Delsarte–Yudin bounds for 70 particles on the sphere S² with the Riesz repulsion 1/r⁵

N = 70 classical particles lie on the unit sphere in ℝ³, and r is the chord between two. The energy E sums 1/r⁵ over all 2415 pairs, and E₀ is its minimum.

Bounds are rounded outwards (lower ones down, upper ones up). Gaps come from the printed bounds, and shares of the gap are rounded so that they add up.

With t = x·y = 1 − r²/2, a pair has f(t) = 1/(2 − 2t)^(5/2). The zonal polynomials of S² are P₁ = t, P₂ = (3t² − 1)/2, P₃ = (5t³ − 3t)/2, P₄ = (35t⁴ − 30t² + 3)/8, P₅ = (63t⁵ − 70t³ + 15t)/8, P₆ = (231t⁶ − 315t⁴ + 105t² − 5)/16, P₇ = (429t⁷ − 693t⁵ + 315t³ − 35t)/16, … By the addition theorem, each structure factor S_k = 1 + (1/35) Σ_pairs P_k(t) is a sum of squares. For h = Σ c_k P_k,
E = 2450 c₀ − 35 h(1) + Σ_pairs (f − h) + 35 Σ_(k≥1) c_k S_k,
so E₀ ≥ 2450 c₀ − 35 h(1) if h ≤ f and c₁, c₂, … ≥ 0.

Where should h touch f? The uniform moments are ⟨t^j⟩ = 0, 1/3, 0, 1/5, 0, 1/7, 0, 1/9, 0, … If S₁ to S_m vanished, a particle's 69 partners would have Σ t^j = 70⟨t^j⟩ − 1 = −1, 67/3, −1, 13, −1, 9, −1, 61/9, −1, … up to j = m. Rule m, the Gauss or Radau quadrature for these sums, puts w partners at each root t of a polynomial. As f's derivatives are nonnegative, its Hermite interpolant there is an h ≤ f. Each has c_k ≥ 0, and proves E₀ ≥ 35 Σ w f. The last column is the rule's own 1 + Σ w P_(m+1)(t), which no real configuration can make negative. The table skips some m, and its entries are calculated from the unrounded t and w.
m | polynomial | t (w) | f(t) | lower bound | S_(m+1)
1 | 69t + 1 | −0.014 (69) | 0.1705 | 411 | −33
2 | (t + 1)(51t − 16) | −1 (17.24), 0.314 (51.76) | 0.03125, 0.4531 | 839 | −37
3 | 99t² + 3t − 32 | −0.584 (34.46), 0.554 (34.54) | 0.05599, 1.328 | 1672 | −25
4 | (t + 1)(80t² − 29t − 16) | −1 (7.65), −0.301 (35.3), 0.664 (26.05) | 0.03125, 0.09151, 2.697 | 2580 | −27
6 | (t + 1)(203t³ − 75t² − 87t + 15) | −1 (4.3), −0.583 (22.6), 0.160 (26.7), 0.793 (15.4) | 0.03125, 0.05607, 0.2733, 9.020 | 5165 | −21
7 | 189t⁴ + 14t³ − 156t² − 6t + 15 | −0.864 (11.93), −0.353 (22.38), 0.314 (22.41), 0.829 (12.27) | 0.03727, 0.08302, 0.4537, 14.56 | 6688 | −17
10 | (t + 1)(66t⁵ − 21t⁴ − 60t³ + 14t² + 10t − 1) | −1 (1.89), −0.809 (10.87), −0.408 (16.51), 0.093 (17.76), 0.562 (14.35), 0.880 (7.62) | 0.03125, 0.04019, 0.07513, 0.2255, 1.390, 35.64 | 10409 | −13
13 | 1287t⁷ + 429t⁶ − 1881t⁵ − 495t⁴ + 765t³ + 135t² − 75t − 5 | −0.953 (4.22), −0.759 (9.14), −0.445 (12.54), −0.062 (13.88), 0.327 (13), 0.662 (10.19), 0.896 (6.03) | 0.03318, 0.04308, 0.07044, 0.1520, 0.4757, 2.667, 51.00 | 12051 | −4.5
14 | degree 8 | −1 (0.94), −0.903 (5.61), …, 0.350 (12.28), 0.669 (9.81), 0.897 (5.94) | 0.03125, 0.03538, …, 0.5188, 2.809, 51.93 | 12126 | 2.3
At m = 15, the rule has a root outside (−1, 1). Rule 14 has S₁₆ = 17, S₁₇ = −2.8, S₁₈ = −4.5, S₁₉ = 0.62, S₂₀ = −0.13.

For an explicit h of degree 6, round the nodes to −1, −0.6, −0.6, 0.2, 0.2, 0.8, 0.8 (doubled where h is tangent). Calculated unrounded and shown to 4 decimals, f's divided differences are
order 0: 0.0313, 0.0546, 0.0546, 0.3088, 0.3088, 9.8821, 9.8821
order 1: 0.0584, 0.0853, 0.3178, 0.9651, 15.9555, 123.5265
order 2: 0.0674, 0.2906, 0.8091, 24.9841, 179.2849
order 3: 0.186, 0.6481, 17.2679, 257.1681
order 4: 0.3851, 11.8713, 171.3573
order 5: 6.3812, 113.9186
order 6: 59.743
h = 0.0313 + 0.0584(t + 1) + 0.0674(t + 1)(t + 0.6) + 0.186(t + 1)(t + 0.6)² + 0.3851(t + 1)(t + 0.6)²(t − 0.2) + 6.3812(t + 1)(t + 0.6)²(t − 0.2)² + 59.743(t + 1)(t + 0.6)²(t − 0.2)²(t − 0.8)
= −0.4271 + 4.7144t + 3.3216t² − 39.3761t³ − 31.1437t⁴ + 66.1242t⁵ + 59.743t⁶
= 2.9861 + 9.4277 P₁ + 12.867 P₂ + 13.6381 P₃ + 11.5026 P₄ + 8.3967 P₅ + 4.138 P₆.
Here f − h = (t + 1)(t + 0.6)²(t − 0.2)²(t − 0.8)² f⁽⁷⁾(ξ)/5040 ≥ 0, h(1) = 62.956 and E₀ ≥ 5112.

Rule 14 violates S₁₇ ≥ 0. Linear programs go further, with h ≤ f proved in interval arithmetic.
degree | k > 14 held at S_k ≈ 0 | nearest shells t (w) with w ≥ 0.01, uncertified | lower bound | next S_k ≤ −0.002 (k ≤ 38) | seconds
17 | 17 | 0.351 (12.23), 0.669 (9.79), 0.897 (5.94) | 12128 | S₁₈ = −7.3 | 0.1
18 | 17, 18 | 0.357 (11.93), 0.671 (9.71), 0.897 (5.93) | 12138 | S₁₉ = −6.9 | 0.09
19 | 17, 18, 19 | 0.369 (11.2), 0.672 (9.58), 0.897 (5.91) | 12150 | S₂₀ = −8.1 | 0.06
20 | 17, 18, 19, 20 | 0.397 (8.87), 0.675 (9.35), 0.897 (5.89) | 12165 | S₂₁ = −7.8 | 0.1
38 | 17, 18, 19, 20, 21, 22, 23, 24, 25, 26, 29, 33, 34, 35, 36, 37, 38 | 0.614 (5.36), 0.707 (5.23), 0.898 (5.78) | 12227 | – | 0.2

The best of 1000 numerical descents has, numerically, the point group D2d and 11 kinds of site, with t from −1 to 0.911. Its verified energy gives 12227 ≤ E₀ ≤ 12511. Relative to the upper bound, the gap is 97% at degree 1, 93% at 2, 87% at 3, 79% at 4, 59% at 6, 47% at 7, 17% at 10, 3.7% at 13, 3.1% at 14, 3.1% at 17, 3.0% at 18, 2.9% at 19, 2.8% at 20 and 2.3% at 38.

Of the remaining gap of 284, Σ (f − h) supplies 52.6% (all shares are uncertified, and from unrounded values). Here the trial's pairs are assigned to the relaxed optimum's nearest shell in t, for the first 7 of 16:
r | partners, relaxed | partners, trial | share of gap
0.451 | 5.78 | 5.94 | 50.1%
0.765 | 5.23 | 4.8 | 1.7%
0.878 | 5.36 | 6.11 | 0.7%
1.129 | 8.86 | 8.23 | 0.1%
1.252 | 4.32 | 3.66 | under 0.1%
1.346 | 1.16 | 3.31 | under 0.1%
1.446 | 9.20 | 7.03 | under 0.1%
The S_k supply 47.4%, with 22.3% from those that the next table leaves out. Forbidding P_k at degree 38 adds the last column to the relative gap. A 0 means zero within the solvers' tolerance.
k | c_k | relaxed S_k | trial S_k | share of gap | loss
1 | 35.3 | 0 | 0 | 0% | 97%
2 | 52.6 | 0 | 2.4×10⁻⁶ | under 0.1% | 93%
11 | 12.7 | 0 | 0.052 | 8.1% | 12%
12 | 6.81 | 0 | 0.025 | 2.1% | 6.6%
13 | 2.94 | 0 | 0.037 | 1.3% | 2.8%
14 | 0.811 | 0 | 0.92 | 9.2% | 0.21%
15 | 0 | 7.4 | 7.2 | 0% | 0
16 | 0 | 5.8 | 3.3 | 0% | 0
17 | 0.379 | 0 | 0.94 | 4.4% | 0.32%

No slack term can exceed the gap, so a ground state has every r ≥ 0.28 (by interval bounds on the last f − h; the trial's least is 0.422) and S₁ ≤ 284/(35c₁) ≤ 0.23, or |Σx| ≤ 4.1.